H⁻ in a trap: bounding the mean square distance from the nucleus from both sides by a moment bootstrap

Electrons 1 and 2 move around a fixed nucleus of charge 1. Their distances from it are a and b, and from each other u, and ∇ acts on the coordinates of both. A harmonic trap of frequency 0.15 pulls both towards the nucleus. E is the ground-state energy. In atomic units
  H = −∇²/2 + V, with V = −1/a − 1/b + 1/u + 9a²/800 + 9b²/800.
Take it as known from a trial state that E ≤ −0.39451. The trial state's other means are not bounds, however. The task is to bound the mean square distance from the nucleus in the exact state, without a basis set.

Use Hylleraas's coordinates s = a + b, t = a − b and u. Let p = ab, and let c = (a² + b² − u²)/(2ab) be the cosine of the angle at the nucleus. So V = 1/u − s/p + 9s²/1600 + 9t²/1600, and the configurations are |t| ≤ u ≤ s. The lowest state is unique and has no nodes, so it is a function of s, t and u that is even in t. With Δ = ∇²,
  |∇s|² = 2, |∇t|² = 2, |∇u|² = 2, ∇s·∇t = 0, ∇s·∇u = s(1 − c)/u, ∇t·∇u = t(1 + c)/u, Δs = 2s/p, Δt = −2t/p, Δu = 4/u.
The quantity to bound is the mean of O = s²/4 + t²/4. In the trial state, which comes from a large variational calculation, this mean is about 4.5 (computed).

Let ψ be the lowest state, ⟨X⟩ the mean of X with weight |ψ|², and g = ∇ ln ψ. For any function f, ⟨f(H − E)⟩ = 0, which after integrating by parts reads
  ⟨f|g|²/2 + f(V − E) − Δf/4⟩ = 0.
For any vector field Y, integrating by parts gives
  ⟨Y·g + div Y/2⟩ = 0,
where div(h∇v) = ∇h·∇v + hΔv. Here Y and ∇f must stay bounded near the charges, have no jumps, and grow at most like a power, so that no boundary term is left. The bootstrap keeps a few of these identities, forgets that they come from a wave function, and allows any probability distribution of the configuration and of g that satisfies them. The bound is the most extreme mean of any allowed distribution. An identity that this distribution already satisfies can't improve it alone. One that it violates may not either, if other distributions tie with it. To prove a bound, add the identities with multipliers, so that f and Y become sums, and κ multiplies the virial theorem, ⟨|g|²/2 − V′/2⟩ = 0, where V′ is the derivative of V with respect to a dilation, which multiplies each term by its degree in length. Completing the square in g gives
  ⟨f(V − E) − κV′/2 − Δf/4 + div Y/2 − |Y|²/(2(f + κ))⟩ ≤ 0, provided that f ≥ 0 and f + κ ≥ 0.
As f ≥ 0, this stays true with E raised to −0.39451. Call the function in these brackets U. Then if O + U ≥ C everywhere, ⟨O⟩ ≥ C, and if O − U ≤ C everywhere, ⟨O⟩ ≤ C. “Proved” means that this was verified rigorously for all configurations by Bernstein subdivision. Proved bounds are rounded outwards. Limits are for ε → 0⁺, and a vanishing probability can still add to a mean that is large there. The distributions are rounded, so they meet even the kept identities only to within about 3% of their terms.

Each round scans a list of 25 simple identities for single additions, taking each f with its matching Y. It also looks for groups, by adding all the identities up to some degree and, if they gain, dropping the least useful in turn. It sets aside additions that gain too little, are numerically doubtful, or would bring more than 8 new identities or 18 in all. Of the rest it keeps the one with the largest estimate of ln(old gap/new gap)/(n + 1), even if another has a better bound. Here n is the number of identities added, and the gap is to the trial state's mean of O. Any other additions shown are picked afterwards, and only if their bounds are worse and don't nearly tie. The tests on the distributions also come afterwards, and play no part in the choice.

First the lower bound. Start with (1) and (2):
  (1) f = 1: ⟨|g|²⟩/2 + ⟨1/u⟩ − ⟨s/p⟩ + 9⟨s²⟩/1600 + 9⟨t²⟩/1600 − E = 0.
  (2) Y = ∇s: ⟨∇s·g⟩ + ⟨s/p⟩ = 0.
With f = 2 and Y = 2∇s, ⟨O⟩ ≥ 0.7 is proved.

Round 1. Some of the candidate identities:
  (3) Y = ∇u: ⟨∇u·g⟩ + 2⟨1/u⟩ = 0.
  (4) Y = t∇t: ⟨t∇t·g⟩ + 1 − ⟨t²/p⟩ = 0.
  (5) The virial theorem, from ⟨[H, G]⟩ = 0 for the generator G of dilations: ⟨|g|²⟩/2 + ⟨1/u⟩/2 − ⟨s/p⟩/2 − 9⟨s²⟩/1600 − 9⟨t²⟩/1600 = 0.
  (6) Y = u∇u: ⟨u∇u·g⟩ + 3 = 0.
  (7) f = s: ⟨s|g|²⟩/2 + ⟨s/u⟩ − ⟨s/p⟩/2 − ⟨s²/p⟩ + 9⟨s³⟩/1600 + 9⟨st²⟩/1600 − E⟨s⟩ = 0.
  (8) Y = s∇s: ⟨s∇s·g⟩ + 1 + ⟨s²/p⟩ = 0.
  (9) Y = u∇s: ⟨u∇s·g⟩ + ⟨s(1 − c)/u⟩/2 + ⟨su/p⟩ = 0.
Adding identities to those kept so far would give (computed):
  (6): ⟨O⟩ ≥ 1.0
  (7) and (8): ⟨O⟩ ≥ 1.0
  (3), (4), (5) and (8): ⟨O⟩ ≥ 3.4
  (5): ⟨O⟩ ≥ 1.6
  (9): ⟨O⟩ ≥ 1.0
Keep (3), (4), (5) and (8). Leaving one of them out would give, for example (computed):
  (3), (4) and (5) alone: ⟨O⟩ ≥ 2.0
  (3), (4) and (8) alone: ⟨O⟩ ≥ 1.9
With f = 0, Y = (4 + 0.8s)∇s + 0.8t∇t − 0.9∇u and κ = 8, ⟨O⟩ ≥ 3.36 is proved.
The allowed distribution with the smallest ⟨O⟩ is about this one (computed), which no wave function has:
  probability 1 at s = 3.67, t = 0, u = 2.27 (76° apart as seen from the nucleus), with g = −0.867∇s + 0.11∇u
  probability 0.24ε at s = 1 + ε, t = 1, u = 1 (electron 2 at the nucleus, in line on the same side of the nucleus), with g = −0.6∇s − 0.1∇t + 0.11∇u
  probability 0.033ε at s = 8 + ε, t = 8, u = 8 (electron 2 at the nucleus, in line on the same side of the nucleus), with g = −1.3∇s − 0.8∇t + 0.11∇u

Round 2. Some of the candidate identities, tested on this distribution with E = −0.39451:
  (7) as above.
    Here the left side is 2.37 + 1.62 − 0.82 − 5.01 + 0.28 + 0 + 1.45 ≈ −0.11.
  (6) as above.
    Here the left side is −1.94 + 3.00 ≈ 1.06.
  (10) Y = s∇u: ⟨s∇u·g⟩ + ⟨s(5 − c)/u⟩/2 = 0.
    Here the left side is −3.13 + 3.85 ≈ 0.72.
  (11) Y = u²∇u: ⟨u²∇u·g⟩ + 4⟨u⟩ = 0.
    Here the left side is −4.39 + 9.08 ≈ 4.69.
  (12) Y = t²∇u: ⟨t²∇u·g⟩ + ⟨t²(3 + c)/u⟩ = 0.
    Here the left side is 0 + 0 ≈ 0.00.
  (13) f = s²: ⟨s²|g|²⟩/2 − 1 + ⟨s²/u⟩ − ⟨s²/p⟩ − ⟨s³/p⟩ + 9⟨s⁴⟩/1600 + 9⟨s²t²⟩/1600 − E⟨s²⟩ = 0.
    Here the left side is 8.7 − 1.0 + 5.9 − 5.0 − 19.4 + 1.0 + 0 + 5.3 ≈ −4.5.
  (14) Y = s²∇s: ⟨s²∇s·g⟩ + 2⟨s⟩ + ⟨s³/p⟩ = 0.
    Here the left side is −21.5 + 7.3 + 19.4 ≈ 5.2.
  (15) f = u: ⟨u|g|²⟩/2 − ⟨1/u⟩ + 1 − ⟨su/p⟩ + 9⟨s²u⟩/1600 + 9⟨t²u⟩/1600 − E⟨u⟩ = 0.
    Here the left side is 1.47 − 0.44 + 1.00 − 3.48 + 0.17 + 0 + 0.90 ≈ −0.38.
  (9) as above.
    Here the left side is −3.63 + 0.62 + 3.48 ≈ 0.47.
Adding identities to those kept so far would give (computed):
  (7): no gain (meaning under about 1% of what is left to gain)
  (6), (10), (11), (12), (13) and (14): ⟨O⟩ ≥ 3.83
  (6): ⟨O⟩ ≥ 3.50
  (9) and (15): no gain
Keep (6), (10), (11), (12), (13) and (14). Leaving one of them out would give, for example (computed):
  (6), (10), (11), (12) and (13) alone: ⟨O⟩ ≥ 3.50
  (6), (10), (11), (13) and (14) alone: ⟨O⟩ ≥ 3.59
With f = 0.07 + 0.4s², Y = (6.2 + 0.5s + 0.5s²)∇s + 0.6t∇t + (−1.44 − 0.6s + 0.5u + 0.17t² − 0.02u²)∇u and κ = 11, ⟨O⟩ ≥ 3.79 is proved.
The allowed distribution with the smallest ⟨O⟩ is about this one (computed), which no wave function has:
  probability 0.372 at s = 4.72, t = 0, u = 3.06 (81° apart as seen from the nucleus), with g = −0.986∇s + 0.15∇u
  probability 0.27 at s = 2.56, t = 0, u = 2.56 (in line on opposite sides of the nucleus), with g = −0.786∇s + 0.13∇u
  probability 0.21 at s = 2.54, t = 1.19, u = 1.19 (in line on the same side of the nucleus), with g = −0.784∇s − 0.052∇t + 0.16∇u
  probability 0.071 at s = 5.2, t = 3.1, u = 5.2 (in line on opposite sides of the nucleus), with g = −1.02∇s − 0.085∇t + 0.04∇u
  probability 0.047 at s = 2.9, t = 0, u = 1.8 (77° apart as seen from the nucleus), with g = −0.821∇s + 0.16∇u
  probability 0.03 at s = 4.6, t = 0, u = 4.6 (in line on opposite sides of the nucleus), with g = −0.977∇s + 0.12∇u
  probability 0.13ε at s = 2.4 + ε, t = 2.4, u = 2.4 (electron 2 at the nucleus, in line on the same side of the nucleus), with g = −0.769∇s − 0.11∇t + 0.061∇u

Round 3. Some of the candidate identities, tested on this distribution with E = −0.39451:
  (9) as above.
    Here the left side is −4.40 + 0.64 + 3.85 ≈ 0.09.
  (7) as above.
    Here the left side is 2.57 + 1.47 − 0.80 − 5.02 + 0.34 + 0.02 + 1.43 ≈ 0.01.
  (16) Y = u²∇s: ⟨u²∇s·g⟩ + ⟨s(1 − c)⟩ + ⟨su²/p⟩ = 0.
    Here the left side is −14.1 + 4.0 + 10.9 ≈ 0.8.
  (17) Y = su∇s: ⟨su∇s·g⟩ + ⟨s²(1 − c)/u⟩/2 + ⟨u⟩ + ⟨s²u/p⟩ = 0.
    Here the left side is −18.1 + 2.4 + 2.7 + 13.3 ≈ 0.3.
  (18) Y = t²∇s: ⟨t²∇s·g⟩ + ⟨st²/p⟩ = 0.
    Here the left side is −1.80 + 2.91 ≈ 1.11.
  (19) f = su: ⟨su|g|²⟩/2 + ⟨s(c − 3)/u⟩/2 + ⟨s⟩ − ⟨su/p⟩/2 − ⟨s²u/p⟩ + 9⟨s³u⟩/1600 + 9⟨st²u⟩/1600 − E⟨su⟩ = 0.
    Here the left side is 7.9 − 2.1 + 3.6 − 1.9 − 13.3 + 1.1 + 0.1 + 4.2 ≈ −0.4.
  (15) as above.
    Here the left side is 1.87 − 0.45 + 1.00 − 3.85 + 0.25 + 0.02 + 1.05 ≈ −0.11.
  (20) Y = tu∇t: ⟨tu∇t·g⟩ + ⟨t²(1 + c)/u⟩/2 + ⟨u⟩ − ⟨t²u/p⟩ = 0.
    Here the left side is −0.13 + 0.25 + 2.67 − 2.59 ≈ 0.20.
  (21) Y = su∇u: ⟨su∇u·g⟩ + ⟨s(7 − c)⟩/2 = 0.
    Here the left side is −12.5 + 12.9 ≈ 0.4.
Adding identities to those kept so far would give (computed):
  (18): ⟨O⟩ ≥ 3.86
  (17) and (19): no gain
  (9) and (15): ⟨O⟩ ≥ 3.84
  (7), (9), (16), (17) and (20): ⟨O⟩ ≥ 4.03
  (21): no gain
Keep (7), (9), (16), (17) and (20). Leaving one of them out would give, for example (computed):
  (7), (9), (16) and (17) alone: ⟨O⟩ ≥ 3.94
  (7), (9), (16) and (20) alone: ⟨O⟩ ≥ 3.94
With f = 0.03 + 3s + 0.31s², Y = (8.9 + 3.1s − u + 0.6s² − 0.5su + 0.65u²)∇s + (0.3tu − 0.52t)∇t + (−3.2 − 1.37s + 2.15u + 0.22t² − 0.27u²)∇u and κ = 13, ⟨O⟩ ≥ 4 is proved.
One more round was tried, but did not end in a better proved bound.

Now the upper bound. Start with (1) and (2).
With f = 50 and Y = 50∇s, ⟨O⟩ ≤ 22.2 is proved.
The allowed distribution with the largest ⟨O⟩ is about this one (computed), which no wave function has:
  probability 1 at s = 9.4, t = 0, u = 9.4 (in line on opposite sides of the nucleus), with g = −∇s
  probability 0.79ε at s = 2 + ε, t = 2, u = 2 (electron 2 at the nucleus, in line on the same side of the nucleus), with g = −∇s

Round 1. Some of the candidate identities, tested on this distribution with E = −0.39451:
  (7) as above.
    Here the left side is 9.40 + 1.00 − 1.00 − 7.16 + 4.67 + 0 + 3.71 ≈ 10.62.
  (8) as above.
    Here the left side is −18.8 + 1.0 + 7.2 ≈ −10.6.
  (4) as above.
    Here the left side is 0 + 1.00 − 3.16 ≈ −2.16.
  (5) as above.
    Here the left side is 1.00 + 0.05 − 1.00 − 0.50 + 0 ≈ −0.45.
  (6) as above.
    Here the left side is −18.8 + 3.0 ≈ −15.8.
  (3) as above.
    Here the left side is −2.00 + 0.21 ≈ −1.79.
Adding identities to those kept so far would give (computed):
  (7) and (8): no gain
  (6): ⟨O⟩ ≤ 19.9
  (3): ⟨O⟩ ≤ 19.8
  (4), (5) and (7): ⟨O⟩ ≤ 9.2
  (5): ⟨O⟩ ≤ 18.3
Keep (4), (5) and (7). Leaving one of them out would give, for example (computed):
  (4) and (5) alone: ⟨O⟩ ≤ 18.3
  (4) and (7) alone: ⟨O⟩ ≤ 11.3
With f = 19.7 + 1.5s, Y = 16∇s − 2t∇t and κ = −9, ⟨O⟩ ≤ 9.4 is proved.
The allowed distribution with the largest ⟨O⟩ is about this one (computed), which no wave function has:
  probability 0.58 at s = 3.17, t = 1.73, u = 3.17 (in line on opposite sides of the nucleus), with g = −1.04∇s + 0.22∇t
  probability 0.42 at s = 6.59, t = 5.12, u = 6.59 (in line on opposite sides of the nucleus), with g = −0.777∇s + 0.497∇t
  probability 0.091ε² at s = ε + ε², t = ε, u = ε (both at the nucleus, in line on the same side of the nucleus), with g = −1.5∇s

Round 2. Some of the candidate identities, tested on this distribution with E = −0.39451:
  (15) as above.
    Here the left side is 4.43 − 0.25 + 1.00 − 7.54 + 0.78 + 0.44 + 1.82 ≈ 0.68.
  (9) as above.
    Here the left side is −8.13 + 1.00 + 7.54 ≈ 0.41.
  (8) as above.
    Here the left side is −8.13 + 1.00 + 7.54 ≈ 0.41.
Adding identities to those kept so far would give (computed):
  (9) and (15): ⟨O⟩ ≤ 7.3
  (8): ⟨O⟩ ≤ 9.0
Keep (9) and (15). Leaving one of them out would give, for example (computed):
  (15) alone: ⟨O⟩ ≤ 8.5
  (9) alone: ⟨O⟩ ≤ 9.1
With f = 13.7 + 0.4s + 4.7u, Y = (9.4 + 3u)∇s − 2.5t∇t and κ = −9, ⟨O⟩ ≤ 7.4 is proved.
The allowed distribution with the largest ⟨O⟩ is about this one (computed), which no wave function has:
  probability 0.686 at s = 4.96, t = 3.37, u = 3.37 (in line on the same side of the nucleus), with g = −0.866∇s + 0.374∇t
  probability 0.31 at s = 2.8, t = 1.58, u = 2.8 (in line on opposite sides of the nucleus), with g = −0.938∇s + 0.21∇t
  probability 0.004 at s = 20, t = 0, u = 1 (6° apart as seen from the nucleus), with g = −0.713∇s
  probability 0.042ε² at s = ε + ε², t = ε, u = ε (both at the nucleus, in line on the same side of the nucleus), with g = −2∇s

Round 3. Some of the candidate identities, tested on this distribution with E = −0.39451:
  (22) f = u²: ⟨u²|g|²⟩/2 − 3 + ⟨u⟩ − ⟨su²/p⟩ + 9⟨s²u²⟩/1600 + 9⟨t²u²⟩/1600 − E⟨u²⟩ = 0.
    Here the left side is 9.2 − 3.0 + 3.2 − 16.8 + 1.2 + 0.5 + 4.0 ≈ −1.7.
  (16) as above.
    Here the left side is −18.1 + 1.7 + 16.8 ≈ 0.4.
  (6) as above.
    Here the left side is 0.10 + 3.00 ≈ 3.10.
  (3) as above.
    Here the left side is −0.069 + 0.637 ≈ 0.568.
  (8) as above.
    Here the left side is −7.64 + 1.00 + 6.93 ≈ 0.29.
  (23) f = t²: ⟨t²|g|²⟩/2 − 1 + ⟨t²/u⟩ + ⟨t²/p⟩ − ⟨st²/p⟩ + 9⟨s²t²⟩/1600 + 9⟨t⁴⟩/1600 − E⟨t²⟩ = 0.
    Here the left side is 7.6 − 1.0 + 2.6 + 2.9 − 13.3 + 1.1 + 0.5 + 3.4 ≈ 3.8.
  (18) as above.
    Here the left side is −14.9 + 13.3 ≈ −1.6.
  (24) Y = st∇t: ⟨st∇t·g⟩ + ⟨s⟩ − ⟨st²/p⟩ = 0.
    Here the left side is 9.2 + 4.4 − 13.3 ≈ 0.3.
  (14) as above.
    Here the left side is −36.1 + 8.7 + 30.7 ≈ 3.3.
  (13) as above.
    Here the left side is 18.1 − 1.0 + 7.5 − 6.9 − 30.7 + 6.0 + 1.1 + 8.2 ≈ 2.3.
Adding identities to those kept so far would give (computed):
  (16) and (22): no gain
  (6): ⟨O⟩ ≤ 7.08
  (3): ⟨O⟩ ≤ 7.16
  (3), (8), (13), (14), (18), (23) and (24): ⟨O⟩ ≤ 5.18
Keep (3), (8), (13), (14), (18), (23) and (24). Leaving one of them out would give, for example (computed):
  (3), (8), (14), (18), (23) and (24) alone: ⟨O⟩ ≤ 5.59
  (3), (8), (13), (18), (23) and (24) alone: ⟨O⟩ ≤ 5.58
With f = 14.42 − 3.98s + 1.1u + 0.63s² + 1.7t², Y = (9 − 4s + 0.5u + 0.6s² + 1.5t²)∇s + (0.5t − 0.27st)∇t − 1.1∇u and κ = −7, ⟨O⟩ ≤ 5.21 is proved.
One more round was tried, but did not end in a better proved bound.

Together, 4 ≤ ⟨O⟩ ≤ 5.21.